The low levels of HeH₈⁹⁺ as a centred heptagonal pyramid

Nucleus 1 (charge 2) is at (0,0,0); nuclei 2–8 (charge 1) are at height z = 0, 2.5 from the z axis, at azimuths 0°, 360/7°, …, 2160/7°; nucleus 9 (charge 1) is at (0,0,1.5). They are held fixed. An electron in ℝ³, at distances r₁, …, r₉ from them, has H = −½Δ − 2/r₁ − 1/r₂ − … − 1/r₉ in atomic units. Which levels lie below −3.125, and in what order?

Bounds are rounded outwards (lower ones down, upper ones up). Gaps come from the printed bounds.

The point group C₇v makes the sites within {2–8} equivalent. Its 5 symmetry sectors are named here by a function that belongs to each, about the centroid, (s) being the invariant one and φ the azimuth; (x,y), (xy) and (cos 3φ) are 2-fold. The second level of (s) is called 2(s). One s orbital on each of the 9 sites spans 3×(s), (x,y), (xy) and (cos 3φ), and the 27 p orbitals span 4×(s), 5×(x,y), 3×(xy), 3×(cos 3φ) and (sin 7φ).

The table gives the distances Rᵢⱼ and, from their unrounded values, the potential of the other charges Zⱼ and ⟨H⟩ (rounded up) in each nucleus's own 1s orbital.
site | to 1 | to 2–8 | to 9 | Σ Zⱼ/Rᵢⱼ | 1s energy
1 | – | 2.5 (×7) | 1.5 | 3.47 | −5.45
2 | 2.5 | 2.17 (×2), 3.91 (×2), 4.87 (×2) | 2.92 | 2.99 | −3.42
9 | 1.5 | 2.92 (×7) | – | 3.73 | −4.04

By Birman–Schwinger, the levels below −(2.5)²/2 are as many as the eigenvalues above 2.5 of Σ ZᵢPᵢₙ/n, where Zᵢ is site i's charge and Pᵢₙ projects on its shell n of Sturmians (hydrogen orbitals with exponent 2.5) in the inner product of −½Δ + 3.125. Past shell N, replacing 1/n by 0 can only lower that count, and by 1/(N+1) only raise it. The larger count is finite once 10/(N+1) < 2.5, from N = 4 on. Interval arithmetic gives these numbers of levels in each sector, and of states in all:
N | (s) | (x,y) | (xy) | others | states | time
2 | ≥0 | ≥0 | ≥0 | ≥0 | ≥0 | 9 ms
3 | ≥1 | ≥0 | ≥0 | ≥0 | ≥1 | 10 ms
4 | 1–6 | 0–3 | 0–2 | 0–1 | 1–18 | 30 ms
6 | 3 | 1 | 0–1 | 0 | 5–7 | 60 ms
8 | 3 | 1 | 1 | 0 | 7 | 0.2 s
So exactly 7 states, not counting spin, lie below −3.125.

Moving the exponent from 2.5 until a count changes encloses each level E.
level | N=4 (0.1 s) | N=8 (0.3 s) | N=13 (3.1 s) | functions | last gap/(−E)
1(s) | [−6.65, −4.04] | [−5.59, −5.35] | [−5.509, −5.450] | 679 | 1%
2(s) | [−4.60, −2.62] | [−3.92, −3.78] | [−3.873, −3.847] | 679 | 0.7%
3(s) | [−4.33, −2.46] | [−3.75, −3.63] | [−3.721, −3.699] | 679 | 0.6%
1(x,y) | [−4.36, −2.82] | [−3.900, −3.855] | [−3.8884, −3.8811] | 1061 | 0.2%
1(xy) | [−4.12, −2.15] | [−3.37, −3.24] | [−3.342, −3.326] | 1045 | 0.5%
Of 7 pairs of levels in different sectors, these columns order 0, 6 and 7. N = 13 proves 1(s) < 1(x,y) < 2(s) < 3(s) < 1(xy).

The first excitation, to 1(x,y), costs between 1.56 and 1.63.

With all lengths times 0.5, N = 13 gives 1(s) in [−8.841, −8.826], 1(x,y) in [−6.3874, −6.3821], 2(s) in [−5.7549, −5.7508], 3(s) in [−5.485, −5.465] and 1(xy) in [−4.8567, −4.8484]. So these levels have the same order at both sizes.